Seven quantum particles joined as a network of 9 bonds: bounds from springs

Seven distinguishable particles of mass 1, except that number 6 has mass 4, move in the two-dimensional continuum at zero total momentum. They are bonded along 12, 13, 16, 23, 24, 25, 27, 47, 67, and H = Σpᵢ²/2mᵢ + Σ_bonds v(r), with ħ = 1. Bound the ground-state energy E for v = −1/r and v = r.

Bounds are rounded outwards (lower ones down, upper ones up), and the constants in their formulas in the safe direction. Percentages come from the printed numbers.

If the kinetic energy is at least Σap², with each p conjugate to its bond, then E is at least the sum of the lowest levels e(a) of ap² + v. The naive split divides each particle's 1/2m equally among its bonds. Any springs kr²/2 on the bonds give a split that wastes nothing: if their ground state has ⟨r²⟩ = D on a bond, then a = kD²/2 and p = Σₗ⟨rₗ·r⟩pₗ/⟨r²⟩ (optimized Hall–Post). In the tables D, a and e are rounded down in turn, and sums count each bond of a row. For k = 1 the normal modes' z = ω² solve (z² − 5z + 5)(2z⁴ − 23z³ + 80z² − 91z + 30) = 0, and are 0.574, 1.17, 1.38, 3.62, 3.66, 6.10, so Σω = ΣD ≈ 9.30.
bonds | naive a | D | a
12, 27 | 1/6 + 1/10 = 4/15 | 0.97518 | 0.47548
13, 47 | 1/6 + 1/4 = 5/12 | 1.10106 | 0.60616
16, 67 | 1/6 + 1/16 = 11/48 | 0.86636 | 0.37528
23, 24 | 1/10 + 1/4 = 7/20 | 1.06457 | 0.56665
25 | 1/10 + 1/2 = 3/5 | 1.28509 | 0.82572

For v = −1/r, scaling gives e(a) = −1/a. The best springs obey k ∝ 1/D^(3/2), solved by iteration (0.06 s) and rounded.
bond | naive e | e at k = 1 | tuned k | D | a | e
12 (×2) | −3.750 | −2.104 | 0.66 | 1.2240 | 0.4943 | −2.024
13 (×2) | −2.400 | −1.650 | 0.48 | 1.5142 | 0.5502 | −1.818
16 (×2) | −4.364 | −2.665 | 1 | 0.9270 | 0.4296 | −2.328
23 (×2) | −2.858 | −1.765 | 0.49 | 1.4964 | 0.5486 | −1.823
25 | −1.667 | −1.212 | 0.19 | 2.8076 | 0.7488 | −1.336
Summing over bonds gives E ≥ −28.411 (naive), −17.580 (k = 1) and −17.322 (tuned k). Parabolas α + 1.56 kr²/2 that touch v lie above it, so envelope theory gives Σα + Σω ≤ −12.976 + 6.924 × √1.56, and E ≤ −4.327. A Gaussian with variances sD has ⟨H⟩ ≤ 1.7309/s − 9.7030/√s, so E ≤ −13.598 at s = 0.127. Write it as exp(−ρ²/4s). Any function of this hyperradius ρ sees at most −0.57697∇² − 31.459/ρ in 12 dimensions, the operator that reproduces those terms, so E ≤ −14.175.
Thus −17.322 ≤ E ≤ −14.175. Relative to the best upper bound, the three splits fall short by 100%, 24% and 22%, and the envelope misses by 69%. Tuning the springs closes 8% of the gap left at k = 1.

For v = r, scaling gives e(a) ≥ 1.73721 a^(1/3). The best springs obey k ∝ 1/√D, solved by iteration (0.06 s) and rounded.
bond | naive e | e at k = 1 | tuned k | D | a | e
12 (×2) | 1.118 | 1.35590 | 0.93 | 1.01675 | 0.48070 | 1.36085
13 (×2) | 1.297 | 1.47021 | 0.87 | 1.16878 | 0.59423 | 1.46050
16 (×2) | 1.063 | 1.25305 | 1 | 0.87788 | 0.38533 | 1.26414
23 (×2) | 1.224 | 1.43755 | 0.88 | 1.13218 | 0.56400 | 1.43530
25 | 1.465 | 1.62978 | 0.78 | 1.44587 | 0.81531 | 1.62290
Summing over bonds gives E ≥ 10.869 (naive), 12.66320 (k = 1) and 12.66448 (tuned k). Parabolas α + 1.09 kr²/2 that touch v lie above it, so envelope theory gives Σα + Σω ≤ 4.590 + 8.802 × √1.09, and E ≤ 13.780. A Gaussian with variances sD has ⟨H⟩ ≤ 2.2003/s + 11.761 √s, so E ≤ 12.713 at s = 0.519. Functions of its hyperradius see at most −0.73344∇² + 3.4665 ρ in 12 dimensions, so E ≤ 12.701.
Thus 12.66448 ≤ E ≤ 12.701. Relative to the best upper bound, the three splits fall short by 14%, 0.30% and 0.29%, and the envelope misses by 8.5%. Tuning the springs closes 3% of the gap left at k = 1.